Rotating before bounding: the Majorana–Hubbard model on a graph of six sites and six bonds

The γᵢ are Hermitian, with γᵢγⱼ + γⱼγᵢ = 2δᵢⱼ, and act on 8 states, of both fermion parities. A string is a Hermitian product such as iγ₁γ₂, and squares to 1. Enclose the lowest eigenvalue E₀ of
  H = 3iγ₁γ₂ + 3iγ₂γ₃ + 3iγ₂γ₄ + 3iγ₃γ₅ + 3iγ₄γ₅ + 3iγ₅γ₆ + γ₂γ₃γ₄γ₅

Bounds, including intermediate ones, are rounded outwards (lower ones down, upper ones up). Percentages come from the rounded numbers as printed.

A sum Σ aP of mutually anticommuting strings squares to Σ a², so it is at least −√(Σ a²). Splitting the terms into such groups,
  3iγ₁γ₂ + 3iγ₂γ₃ + 3iγ₂γ₄ ≥ −√(9 + 9 + 9) = −3√3
  3iγ₃γ₅ + 3iγ₄γ₅ + 3iγ₅γ₆ ≥ −√(9 + 9 + 9) = −3√3
  γ₂γ₃γ₄γ₅ ≥ −1
and E₀ ≥ −1 − 6√3 ≥ −11.3924.

A unitary U = exp(iθG/2) keeps the spectrum but changes this bound, so G and θ can be chosen to improve it. A string P that anticommutes with G becomes U†PU = cP + i·sPG, where c = cos θ and s = sin θ. G = iγ₂γ₅ with c = 0.6, s = −0.8 sends
  3iγ₁γ₂ → (9i/5)γ₁γ₂ + (12i/5)γ₁γ₅, 3iγ₂γ₃ → (9i/5)γ₂γ₃ − (12i/5)γ₃γ₅, 3iγ₂γ₄ → (9i/5)γ₂γ₄ − (12i/5)γ₄γ₅, 3iγ₃γ₅ → (9i/5)γ₃γ₅ + (12i/5)γ₂γ₃, 3iγ₄γ₅ → (9i/5)γ₄γ₅ + (12i/5)γ₂γ₄, 3iγ₅γ₆ → (9i/5)γ₅γ₆ − (12i/5)γ₂γ₆
and gives H′ = (9i/5)γ₁γ₂ + (12i/5)γ₁γ₅ + (21i/5)γ₂γ₃ − (3i/5)γ₃γ₅ + (21i/5)γ₂γ₄ − (3i/5)γ₄γ₅ + (9i/5)γ₅γ₆ − (12i/5)γ₂γ₆ + γ₂γ₃γ₄γ₅.
G = γ₁γ₂γ₃γ₄ with c = 0.96, s = 0.28 sends
  (12i/5)γ₁γ₅ → (288i/125)γ₁γ₅ − 0.672γ₂γ₃γ₄γ₅, −(3i/5)γ₃γ₅ → −(72i/125)γ₃γ₅ + 0.168γ₁γ₂γ₄γ₅, −(3i/5)γ₄γ₅ → −(72i/125)γ₄γ₅ − 0.168γ₁γ₂γ₃γ₅, −(12i/5)γ₂γ₆ → −(288i/125)γ₂γ₆ − 0.672γ₁γ₃γ₄γ₆, γ₂γ₃γ₄γ₅ → 0.96γ₂γ₃γ₄γ₅ + (7i/25)γ₁γ₅
and gives H″ = (9i/5)γ₁γ₂ + (323i/125)γ₁γ₅ + 0.288γ₂γ₃γ₄γ₅ + (21i/5)γ₂γ₃ − (72i/125)γ₃γ₅ + 0.168γ₁γ₂γ₄γ₅ + (21i/5)γ₂γ₄ − (72i/125)γ₄γ₅ − 0.168γ₁γ₂γ₃γ₅ + (9i/5)γ₅γ₆ − (288i/125)γ₂γ₆ − 0.672γ₁γ₃γ₄γ₆.

Grouping again,
  (9i/5)γ₁γ₂ + (21i/5)γ₂γ₃ + (21i/5)γ₂γ₄ − (288i/125)γ₂γ₆ − 0.672γ₁γ₃γ₄γ₆ ≥ −6.655
  (323i/125)γ₁γ₅ − (72i/125)γ₃γ₅ − (72i/125)γ₄γ₅ + (9i/5)γ₅γ₆ ≥ −3.253
  −0.168γ₁γ₂γ₃γ₅ + 0.168γ₁γ₂γ₄γ₅ + 0.288γ₂γ₃γ₄γ₅ ≥ −0.374
so E₀ ≥ −10.282.

For an upper bound, use the original H and start from the uniform mixture with iγ₁γ₂ = iγ₄γ₅ = −1. Apply U in turn for
  G = iγ₁γ₃, c₁ = 3/5, s₁ = −4/5
  G = iγ₄γ₆, c₂ = 4/5, s₂ = −3/5
  G = iγ₁γ₄, c₃ = 12/13, s₃ = −5/13
  G = iγ₂γ₅, c₄ = 40/41, s₄ = −9/41
Only products of the fixed strings have nonzero means in the starting state, so ⟨iγ₁γ₂⟩ = −c₁c₃c₄ − c₂s₃s₄ = −324/533, ⟨iγ₂γ₃⟩ = s₁c₄ = −32/41, ⟨iγ₂γ₄⟩ = c₁s₃c₄ − c₂c₃s₄ = −168/2665, ⟨iγ₃γ₅⟩ = −s₁s₄ = −36/205, ⟨iγ₄γ₅⟩ = −c₂c₃c₄ − c₁s₃s₄ = −411/533, ⟨iγ₅γ₆⟩ = s₂c₄ = −24/41, ⟨γ₂γ₃γ₄γ₅⟩ = s₁c₂c₃ = −192/325. This gives ⟨H⟩ = 3·(−324/533) + 3·(−32/41) + 3·(−168/2665) + 3·(−36/205) + 3·(−411/533) + 3·(−24/41) − 192/325 ≤ −9.5412.

Hence −10.282 ≤ E₀ ≤ −9.5412, a gap of 7.8% of the trial energy's depth below the spectrum's mean (at 0). Numerically (uncertified) E₀ ≈ −9.8489, so the lower bound has 58% of the slack.